Lower bounds from smaller clusters, for charges (+2, +2, −1, −2) of masses (1.5, 1, 1, 1)

Four point charges move in continuous three-dimensional space, with H = Σ pᵢ²/2mᵢ + Σᵢ<ⱼ qᵢqⱼ/rᵢⱼ and ħ = 1. Particles 1 to 4 have charges +2, +2, −1, −2 and masses 1.5, 1, 1, 1. E is the bottom of the spectrum, at zero total momentum. Labels such as 13 name groups of particles. Bound E by splitting H.

Bounds are rounded outwards (lower ones down, upper ones up), with each ν in the sums over pairs rounded down. Gaps, and percentages of them, come from the printed numbers.

If H is split into pieces, E is at least the sum of their ground energies. An attraction −g/r with kinetic energy νk²/2, where the momentum k is conjugate to the separation, has the ground energy −g²/(2ν). An isolated pair has ν = 1/mᵢ + 1/mⱼ:
attracting pairs | g | ν | energy alone
13 | 2 | 5/3 | −1.2
14 | 4 | 5/3 | −4.8
23 | 2 | 2 | −1
24 | 4 | 2 | −4

Drop the repulsions (12, 34) and divide each particle's kinetic energy equally among its attractions. Rounded down, the pairs get ν₁₃ = ν₁₄ = 5/6; ν₂₃ = ν₂₄ = 1, so E ≥ −½[4/(5/6) + 16/(5/6) + 4/1 + 16/1] = −22.000. Better, particle 1 gives 0.15 to 13 and 0.85 to 14; 2 gives 0.12 to 23 and 0.88 to 24; 3 gives 0.51 to 13 and 0.49 to 23; 4 gives 0.66 to 14 and 0.34 to 24. Then ν₁₃ = ν₂₃ = 0.61; ν₁₄ = 1.226; ν₂₄ = 1.22, and E ≥ −½[2 × 4/0.61 + 16/1.226 + 16/1.22] ≥ −19.641.

At zero total momentum p₁ can be eliminated, and any combination Σcₙpₙ with cⱼ − cᵢ = 1 (and c₁ = 0) is conjugate to the separation of i and j. A semidefinite program picks
k₁₃ = 0.34p₂ + p₃ + 0.22p₄, ν₁₃ = 0.996
k₁₄ = 0.61p₂ + 0.41p₃ + p₄, ν₁₄ = 1.452
k₂₃ = −0.41p₂ + 0.59p₃ − 0.1p₄, ν₂₃ = 1.054
k₂₄ = −0.7p₂ − 0.18p₃ + 0.3p₄, ν₂₄ = 1.65
To three decimals, Σνk² is 1.641p₂² + 1.66p₃² + 1.659p₄² + 1.309p₂·p₃ + 1.314p₂·p₄ + 1.326p₃·p₄, and twice the kinetic energy is 1.667p₂² + 1.667p₃² + 1.667p₄² + 1.333p₂·p₃ + 1.333p₂·p₄ + 1.333p₃·p₄. Unrounded, the latter minus the former is positive semidefinite. So E ≥ −½[4/0.996 + 16/1.452 + 4/1.054 + 16/1.65] ≥ −14.264.

A triple can also keep part of a repulsion. Each takes a positive part of the kinetic form, which fixes its three ν (rounded here, with their shares of the isolated values; the rest of each is spent in triples that lack that pair). Its energy is at least inf (hφ)/φ for its Hamiltonian h and any φ > 0 (Barta). Here log φ is a polynomial of 255 terms in compactified distances, and Bernstein expansions verify the infimum. With optimized shares:
134: potential −1.46/r₁₃ − 1/r₁₄ + 1.32/r₃₄, with ν₁₃ = 0.8716 (52%), ν₁₄ = 0.4502 (27%), ν₃₄ = 0.1940 (9.7%). Its pair 13 alone would have −1.223, and the triple is above −1.2341.
234: potential −1.18/r₂₃ − 0.56/r₂₄ + 0.68/r₃₄, with ν₂₃ = 0.9564 (48%), ν₂₄ = 0.3929 (20%), ν₃₄ = 0.1721 (8.6%). Its pair 23 alone would have −0.7279, and the triple is above −0.7365.
123: potential −0.54/r₁₃ − 0.82/r₂₃ + 0.44/r₁₂, with ν₁₃ = 0.5498 (33%), ν₂₃ = 0.7650 (38%), ν₁₂ = 0.0408 (2.4%). Its pair 23 alone would have −0.4395, and the triple is above −0.5416.
124: potential −3/r₁₄ − 3.44/r₂₄ + 3.56/r₁₂, with ν₁₄ = 1.208 (72%), ν₂₄ = 1.567 (78%), ν₁₂ = 0.599 (36%). Its pair 24 alone would have −3.776, and the triple is above −3.8148.
So E ≥ −1.2341 − 0.7365 − 0.5416 − 3.8148 ≥ −6.327.

From above, 200 correlated Gaussians give E ≤ −5.859, in ball arithmetic. Relative to that energy:
pieces | E ≥ | gap | seconds
pairs, equal shares | −22.000 | 275% | –
pairs, tuned shares | −19.641 | 235% | –
pairs, mixed momenta | −14.264 | 143% | 0.03
triples | −6.327 | 8.0% | 99
Thus −6.327 ≤ E ≤ −5.859, from the row for triples. Triples close 94% of the gap that pairs leave.

The rest is uncertified. The triples' own trial energies add up to −6.270, so up to about 12% of their gap comes from bounding them, and the rest from the splitting. With the repulsions dropped, the best triples would give about −13.8. In the Gaussian state the repulsion is 2.60 (12) and 1.26 (34), or 46% of the pairs' gap of 8.405. Each triple's mean in that state exceeds its bound. The last column is the loss, relative to |E|, of the best splitting without that triple and its copies.
triple | mean | excess, over all copies | loss without it
134 | −1.0912 | 0.1429 | 12%
234 | −0.6321 | 0.1044 | 6.2%
123 | −0.4675 | 0.0741 | 4.4%
124 | −3.6690 | 0.1458 | 64%

The relaxations' optimal ⟨1/r⟩, beside the Gaussian state's:
pairs | coupling | pairs' optimum | triples' optimum | Gaussians
12 | +4 | dropped | 0.68 | 0.650
13 | −2 | 2.01 | 1.0 | 0.705
14 | −4 | 2.75 | 1.9 | 2.14
23 | −2 | 1.90 | 1.0 | 0.957
24 | −4 | 2.42 | 1.2 | 0.922
34 | +2 | dropped | 0.67 | 0.630